Extended Bose–Hubbard model on the four-dimensional hypercubic lattice at fixed chemical potential: moment bootstrap

Each site of the infinite four-dimensional hypercubic lattice holds any number of bosons, n = b†b. A site has 8 neighbours.
H = −Σ_⟨ij⟩ (b_i†b_j + h.c.) + 0.2 Σ_⟨ij⟩ n_i n_j + (5/2) Σ n_i(n_i − 1) − 3 Σ n_i.
Bound e, the lowest energy per site over all particle numbers.

Bounds and proved ranges are rounded outwards (lower ends down, upper ends up). Gaps come from the rounded bounds.

For a first lower bound, dropping (b_i − b_j)†(b_i − b_j) ≥ 0 and n_i n_j ≥ 0 from every bond leaves (5/2)n(n − 1) − 11n on each site. For n = 0, 1, 2, … this convex function starts 0, −11, −17, −18, −14, −5, so e ≥ −18.

Trial states give the upper bounds −10.368 from a mean-field product with ⟨n⟩ = 1.84 and |⟨b⟩| = 1.32; −10.393 from a product of clusters of 4 sites.

The bootstrap works with the moments of a large periodic lattice's ground state, which stays a ground state when averaged over the space group, complex conjugation and the global phase. Let 1 be a neighbour of site 0, and average over the choices. Then
e = −3⟨n⟩ + (5/2)⟨b†²b²⟩ − 8⟨b₀†b₁⟩ + 0.8⟨n₀n₁⟩.
Minimizing this under constraints that the ground state obeys gives a lower bound. For any operators O, the matrix ⟨O†O′⟩ is positive (positivity), and ⟨[H, O]⟩ = 0 (stationarity). As no O can lower the energy, the matrix G(O, O′) = ½⟨O†[H, O′] + O′†[H, O]⟩ is positive too (stability). For example,
G(b, b) = 3⟨n⟩ − 5⟨b†²b²⟩ + 8⟨b₀†b₁⟩ − 1.6⟨n₀n₁⟩
G(b†, b†) = −3 + 8.6⟨n⟩ + 5⟨b†²b²⟩ − 8⟨b₀†b₁⟩ + 1.6⟨n₀n₁⟩
G(n, n) = 8⟨b₀†b₁⟩
G(b², b²) = ⟨b†²b²⟩ − 10⟨b†³b³⟩ + 16⟨b₀†²b₀b₁⟩ − 3.2⟨b₀†²b₁†b₀²b₁⟩
G(b†b², b†b²) = −2⟨b†²b²⟩ − 12⟨b†³b³⟩ − 5⟨b†⁴b⁴⟩ + 16⟨b₀†²b₀b₁⟩ − 1.6⟨b₀†²b₁†b₀²b₁⟩ + 8⟨b₀†³b₀²b₁⟩ − 1.6⟨b₀†³b₁†b₀³b₁⟩
G(b†², b†²) = −2 + 62.4⟨n⟩ + 59⟨b†²b²⟩ + 10⟨b†³b³⟩ − 32⟨b₀†b₁⟩ + 12.8⟨n₀n₁⟩ − 16⟨b₀†²b₀b₁⟩ + 3.2⟨b₀†²b₁†b₀²b₁⟩
G(b, b†b²) = −2⟨b†²b²⟩ − 5⟨b†³b³⟩ + 8⟨b₀†²b₀b₁⟩ − 1.6⟨b₀†²b₁†b₀²b₁⟩

The first rung is positivity for the operators 1, b₀², b₀³, and b, b† and n on site 0 and its 8 neighbours. Later rungs add stationarity and stability, which grow with the moments in use, and these groups of operators with their adjoints (not counting any that the first rung has):
hops (16 operators): b_i†b_j, n_j on bonds at site 0
cubics (82 operators): b_i, n_i b_i, n_i b_j, b_i†b_j² on the hops' bonds
pairs (33 operators): b_i², b_i b_j there
quartics (49 operators): b_i†²b_i², b_i†²b_i b_j, n_i n_j there
integers: ⟨O†(n₀ − m)(n₀ − m − 1)O′⟩ is positive, for m = 0…3 and O of degree 2 or less
Each dual certificate is checked in interval arithmetic. Its residual is controlled by a priori bounds ⟨b†ᵏbᵏ⟩ ≤ 3.2, 7.1, 15, 33, … for k = 1, 2, …, which follow from G(bᵏ, bᵏ) ≥ 0.

Each row keeps the earlier constraints. Where there was a choice, the first column shows the gap that each candidate would leave, and the best was taken. Gaps to −10.393 are relative to the size of the best trial state's hopping energy, which is 13.9.
gap if added | added | moments | largest matrix | e ≥ | gap | seconds (other candidates excluded)
– | first rung | 9 | 10 | −13.807 | 25% | 0.02
– | stationarity and stability | 23 | 10 | −13.807 | 25% | 0.03
hops 4.5%, cubics 11%, pairs 25%, quartics 24%, integers 25% | hops | 77 | 26 | −11.017 | 4.5% | 0.09
cubics 3.0%, pairs 3.7%, quartics 3.0%, integers 4.5% | quartics | 175 | 75 | −10.808 | 3.0% | 0.3
cubics 2.5%, pairs 3.0%, integers 2.7% | cubics | 511 | 75 | −10.743 | 2.5% | 3
pairs 2.5%, integers 2.5% | pairs | 511 | 75 | −10.743 | 2.5% | 3
– | integers | 511 | 75 | −10.743 | 2.5% | 4
The last rung has 24 stationarity equations. Its gap is 3.9% without stability, 3.5% without hops, 2.7% without cubics, 2.7% without quartics and still 2.5% without any one of stationarity, integers or pairs.

Some optimal moments of the first and last rungs follow. They are uncertified, and quantities at an optimum use their unrounded values. Extremizing a moment on the last rung, with the energy held below the best trial state's, proves a range for it. A dash marks a first-rung moment that isn't in e.
moment | first rung | last rung | proved range
⟨n⟩ | 2.05 | 1.86 | 1.74 to 1.92
⟨b†²b²⟩ | 2.14 | 2.57 | 2.22 to 2.75
⟨b₀†b₁⟩ | 2.05 | 1.78 | 1.63 to 1.84
⟨n₀n₁⟩ | 4.18 | 3.34 | 2.94 to 3.55
⟨b†³b³⟩ | – | 2.57 | 2.02 to 2.86
At the last optimum, G(b, b†b²)² ≤ G(b, b) G(b†b², b†b²) reads 2.49² ≤ 1.65 × 11.6. The density is strictly between 1 and 2, which excludes a Mott insulator of integer filling. In all, −10.743 ≤ e ≤ −10.393. Fitted to the last rung's moments, the operator A ≈ b₀ + 0.24n₀b₀ − 0.16 Σ_j b_j + 0.0077n₀ Σ_j b_j − 0.017 Σ_j n_j b_j has ⟨A†A⟩ = 0.000055 before rounding, against 1.9 for its first term alone, so its square is a nearly tight constraint.

With stationarity, stability, hops, quartics and cubics added, at other chemical potentials:
coefficient of Σ n | e ≥ | trial state's e | ⟨n⟩
−1/2 | −6.59 | −6.29 | 1.33 to 1.53
−7/4 | −8.55 | −8.21 | 1.54 to 1.72
−17/4 | −13.19 | −12.81 | 1.94 to 2.12
−11/2 | −15.88 | −15.48 | 2.14 to 2.31